Zero-point energy of ²⁰⁵Tl¹³⁰Te from local energies

The ²Σ⁺ state of ²⁰⁵Tl¹³⁰Te, not rotating and with electron spin ignored, is modelled in cm⁻¹ on the whole line by

H = −0.4155 d²/dx² + V, V = 12660y² + 200y³ + 1600y⁴, y = 1 − e⁻ˣ < 1.

Here x = 1.4(r − 2.729) for a bond length r in Å, and the reduced mass 79.513 u gives the kinetic coefficient K = 0.4155. V was fitted to B3LYP/def2-TZVPP energies from 2.53 to 3.02 Å (rms error 0.9 cm⁻¹ about its unrounded minimum) and made to keep a single well outside that range; the rounded numbers define H.

Enclose the lowest eigenvalue E₀, and test the spectroscopic formulas for ²⁰⁵Tl¹³⁰Te against it. All claims are about this model, not about experiment.

Bounds, including any figure marked "at least", are rounded outwards (lower ones down, upper ones up). Slacks and percentages come from the printed numbers.

Expanding, V = 12660(x² − 0.9842x³ + 0.686x⁴ + …). Perturbation theory then gives levels Y₀₀ + ωₑ(v + ½) − ωₑxₑ(v + ½)², with ωₑ = 2√(0.4155·12660) = 145.054886, ωₑxₑ = 0.327081 and Dunham's constant Y₀₀ = 0.018849.

A Morse curve D(y − η)² has levels (2v + 1)√(KD)(1 − η) − K(v + ½)². With D = 12663.5 and η = −2.4×10⁻⁵, V minus that curve is about −7.294×10⁻⁶ − 0.6078y − 3.5y² + 200y³ + 1600y⁴, which is at least −0.016 (lowest at y = −0.095). So

E₀ ≥ √(0.4155·12663.5)·1.000024 − 0.4155/4 − 0.016 ≥ 72.419.

For A = d/dx + W(y), H = K A†A + U with U = V − KW² + K(1 − y)dW/dy, so E₀ ≥ min U. A linear W repeats the Morse comparison. A term wy² in W would cancel the 200y³ at w ≈ 1.38, and keeps U bounded below for |w| < √(1600/0.4155) = 62.1. Take

W = −0.4921 + 174.61y + 1.38y²,
U ≈ 72.4498 + 0.0004828y − 8.617y² − 0.2393y³ + 1599y⁴.

U has minima 72.4382 at y = −0.052 and 72.4382 at y = 0.052, so E₀ ≥ 72.438. That removes 42% of the Morse bound's slack. It is still 0.026 under the best upper bound below, 72.46440354. In an uncertified grid solution the discarded K⟨A†A⟩ accounts for 2.7×10⁻⁵ cm⁻¹, and the rest is the mean of U above the bound.

From above, take φ = exp(−174.21x − 174.7e⁻ˣ). Integrating by parts, 349.4⟨yⁿ⁺¹⟩ = (0.98 − n)⟨yⁿ⟩ + n⟨yⁿ⁻¹⟩, so ⟨y⟩ = 0.002805, ⟨y²⟩ = 0.00286188868, ⟨y³⟩ = 7.7003×10⁻⁶ and ⟨y⁴⟩ = 2.45281×10⁻⁵. The kinetic energy is 0.4155·174.21/2, and

E₀ ≤ ⟨H⟩ ≈ 36.1921275 + 36.2315107 + 0.0015401 + 0.0392449, at most 72.464424.

The local energy Hφ/φ ≈ 72.4881 − 1.452y − 21.1y² + 200y³ + 1600y⁴ has variance σ² = 0.0083326. Also V ≥ 12700(y + 8×10⁻⁵)² − 0.5, which puts E₁ above 216.5. Temple's inequality, E₀ ≥ ⟨H⟩ − σ²/(E₁ − ⟨H⟩), then lowers ⟨H⟩ by 0.0083326/(216.5 − 72.464424) ≈ 0.0000579, to E₀ ≥ 72.464365.

Now multiply φ by a polynomial F(y). Any positive ψ gives Barta's bound E₀ ≥ min Hψ/ψ, which is the factorization with W = −ψ′/ψ; a linear program chooses F for it. Temple's bound uses the F of lowest energy (Ritz's). Each slack is the distance below 72.46440354, relative to the anharmonic shift |E₀ − ωₑ/2| = 0.0630.

degree ≤ | Barta | slack | Temple | slack | Ritz (upper) | time
0 | 72.337 | 202% | 72.464365 | 0.061% | 72.464424 | 100 ms
2 | 72.423 | 66% | 72.464364 | 0.063% | 72.464422 | 300 ms
4 | 72.434 | 48% | 72.46440315 | 0.00062% | 72.46440364 | 400 ms
6 | 72.46353 | 1.4% | 72.46440353 | 1.6×10⁻⁵% | 72.46440354 | 600 ms
8 | 72.464388 | 0.025% | 72.46440353 | 1.6×10⁻⁵% | 72.46440354 | 1.2 s

Barta's certificate for degree ≤ 6 is F = 1 + 0.00249y + 0.02954y² − 0.42y³ − 3.09y⁴ − 2.1y⁵ + 5y⁶. Its local energy dips to 72.463554 at y = −0.103, 72.463537 at y = −0.008 and 72.463558 at y = 0.082, while φ has an rms width of 0.053 in y. Sturm's theorem shows that neither F nor (H − 72.46353)(Fφ)/φ has a root with y ≤ 1.

Barta's bound passes Temple's for φ alone at degree 8. For ²⁰⁵Tl¹³⁰Te the best enclosure is 72.46440353 ≤ E₀ ≤ 72.46440354 cm⁻¹. Hence ωₑ/2 = 72.5274 is too high by at least 0.062, ωₑ/2 − ωₑxₑ/4 = 72.4457 is too low by at least 0.018 and ωₑ/2 − ωₑxₑ/4 + Y₀₀ = 72.464522 is too high by at least 0.00011.

Gaps and ratios use the printed bounds unless stated. Intermediate decimals and uncertified values are each rounded from full precision. The final lower bound is the table's at degree 6, and the worked certificates are lower rungs.